A Schur complement for the Bose–Hubbard model on a bow tie

The bonds ⟨ij⟩ are 1–2, 1–3, 2–3, 3–4, 3–5, 4–5. N bosons have H = −Σ t(bᵢ†bⱼ + bⱼ†bᵢ) + Σ U nᵢ(nᵢ − 1)/2. Enclose the lowest eigenvalue E₀ for
  (a) N = 2; t = 1; U = 1
  (b) N = 2; t = 1; U = 3
  (c) N = 2; t = 1 on 1–2, 4–5 and 3 elsewhere; U = 3 on site 3 and 4 elsewhere
  (d) N = 2; t = 1; U = 8

Bounds, including intermediate ones, are rounded outwards (lower ones down, upper ones up). Percentages come from the rounded numbers as printed.

(a) Use the symmetric wavefunction ψ of the N positions, labelled by the sites' occupations. A hop from a site with n bosons then carries a factor n. No off-diagonal element is positive, so by Perron–Frobenius some ground state is nonnegative and has every symmetry. Up to the site permutations (1 4 2 5) and (1 2), the amplitudes (with their weights) are ψ₁ on 20000 (4), ψ₂ on 11000 (4), ψ₃ on 10100 (8), ψ₄ on 10010 (8), ψ₅ on 00200 (1). The weight w counts the configurations that share an amplitude, times N!/Π nᵢ!. H is symmetric for the squared norm Σ wψ², and ⟨H⟩ = Σ wψ(Hψ)/Σ wψ². On the amplitudes, H acts as
  (Hψ)₁ = ψ₁ − 2ψ₂ − 2ψ₃
  (Hψ)₂ = −2ψ₁ − 2ψ₃
  (Hψ)₃ = −ψ₁ − ψ₂ − ψ₃ − 2ψ₄ − ψ₅
  (Hψ)₄ = −2ψ₃ − 2ψ₄
  (Hψ)₅ = −8ψ₃ + ψ₅

Single out ψ₄, which has the lowest diagonal entry. Call its index a, and write Hₐₖ for the coefficient of ψₖ in (Hψ)ₐ. The block Q of the other amplitudes has no positive off-diagonal element. So for any positive vector u, it exceeds the diagonal matrix of the ratios dₖ = (Qu)ₖ/uₖ by a sum of squares. Eliminating those amplitudes then proves H ≥ E, if E is below every dₖ and Σₖ HₐₖHₖₐ/(dₖ − E) ≤ Hₐₐ − E. With u = (14, 16, 25, 34) the ratios are −34/7, −39/8, −89/25, −83/17, and E = −4.93 passes:
  4/(−89/25 + 4.93) ≤ 2.9198 ≤ −2 + 4.93 = 2.93.

For an upper bound, ψ = (5, 6, 9, 6, 12) has Hψ = (−25, −28, −44, −30, −60) and ⟨H⟩ = (−500 − 672 − 3168 − 1440 − 720)/(100 + 144 + 648 + 288 + 144) = −1625/331 ≤ −4.9093. Second-order perturbation theory, Hₐₐ − Σₖ HₐₖHₖₐ/(Hₖₖ − Hₐₐ), gives −2 − 4 = −6, provably too low.

Hence −4.93 ≤ E₀ ≤ −4.9093, a gap of 0.42% of the trial energy's depth below the best unsymmetrized configuration (at 0). Numerically (uncertified) E₀ ≈ −4.9114, so the lower bound has 90% of the slack.

(b) Now
  (Hψ)₁ = 3ψ₁ − 2ψ₂ − 2ψ₃
  (Hψ)₂ = −2ψ₁ − 2ψ₃
  (Hψ)₃ = −ψ₁ − ψ₂ − ψ₃ − 2ψ₄ − ψ₅
  (Hψ)₄ = −2ψ₃ − 2ψ₄
  (Hψ)₅ = −8ψ₃ + 3ψ₅

Single out ψ₄. With u = (5, 7, 11, 12) the ratios are −21/5, −32/7, −35/11, −13/3, and E = −4.68 passes:
  4/(−35/11 + 4.68) ≤ 2.6700 ≤ −2 + 4.68 = 2.68.

For an upper bound, ψ = (2, 3, 5, 4, 5) has Hψ = (−10, −14, −23, −18, −25) and ⟨H⟩ = (−80 − 168 − 920 − 576 − 125)/(16 + 36 + 200 + 128 + 25) = −623/135 ≤ −4.6148. Second-order perturbation theory gives −2 − 4 = −6, provably too low.

Hence −4.68 ≤ E₀ ≤ −4.6148, a gap of 1.4% of the trial energy's depth below the best unsymmetrized configuration (at 0). Numerically E₀ ≈ −4.6187, so the lower bound has 94% of the slack.

(c) Now
  (Hψ)₁ = 4ψ₁ − 2ψ₂ − 6ψ₃
  (Hψ)₂ = −2ψ₁ − 6ψ₃
  (Hψ)₃ = −3ψ₁ − 3ψ₂ − ψ₃ − 6ψ₄ − 3ψ₅
  (Hψ)₄ = −6ψ₃ − 2ψ₄
  (Hψ)₅ = −24ψ₃ + 3ψ₅

Single out ψ₄. With u = (9, 11, 19, 30) the ratios are −100/9, −12, −169/19, −61/5, and E = −12.37 passes:
  36/(−169/19 + 12.37) ≤ 10.3590 ≤ −2 + 12.37 = 10.37.

For an upper bound, ψ = (2, 3, 5, 3, 8) has Hψ = (−28, −34, −62, −36, −96) and ⟨H⟩ = (−224 − 408 − 2480 − 864 − 768)/(16 + 36 + 200 + 72 + 64) = −1186/97 ≤ −12.2268. Second-order perturbation theory gives −2 − 36 = −38, provably too low.

Hence −12.37 ≤ E₀ ≤ −12.2268, a gap of 1.2% of the trial energy's depth below the best unsymmetrized configuration (at 0). Numerically E₀ ≈ −12.2408, so the lower bound has 90% of the slack.

(d) Now
  (Hψ)₁ = 8ψ₁ − 2ψ₂ − 2ψ₃
  (Hψ)₂ = −2ψ₁ − 2ψ₃
  (Hψ)₃ = −ψ₁ − ψ₂ − ψ₃ − 2ψ₄ − ψ₅
  (Hψ)₄ = −2ψ₃ − 2ψ₄
  (Hψ)₅ = −8ψ₃ + 8ψ₅

Single out ψ₄. With u = (1, …, 1) the ratios are 4, −4, −4, 0, and E = −5.27 passes:
  4/(−4 + 5.27) ≤ 3.1497 ≤ −2 + 5.27 = 3.27.

With u = (1, 2, 3, 2) the ratios are −2, −4, −8/3, −4, and E = −4.37 passes:
  4/(−8/3 + 4.37) ≤ 2.3484 ≤ −2 + 4.37 = 2.37.

For an upper bound, ψ = (2, 5, 8, 7, 5) has Hψ = (−10, −20, −34, −30, −24) and ⟨H⟩ = (−80 − 400 − 2176 − 1680 − 120)/(16 + 100 + 512 + 392 + 25) = −4456/1045 ≤ −4.2641. Second-order perturbation theory gives −2 − 4 = −6, provably too low.

Hence −4.37 ≤ E₀ ≤ −4.2641, a gap of 2.5% of the trial energy's depth below the best unsymmetrized configuration (at 0). Numerically E₀ ≈ −4.2666, so the lower bound has 98% of the slack.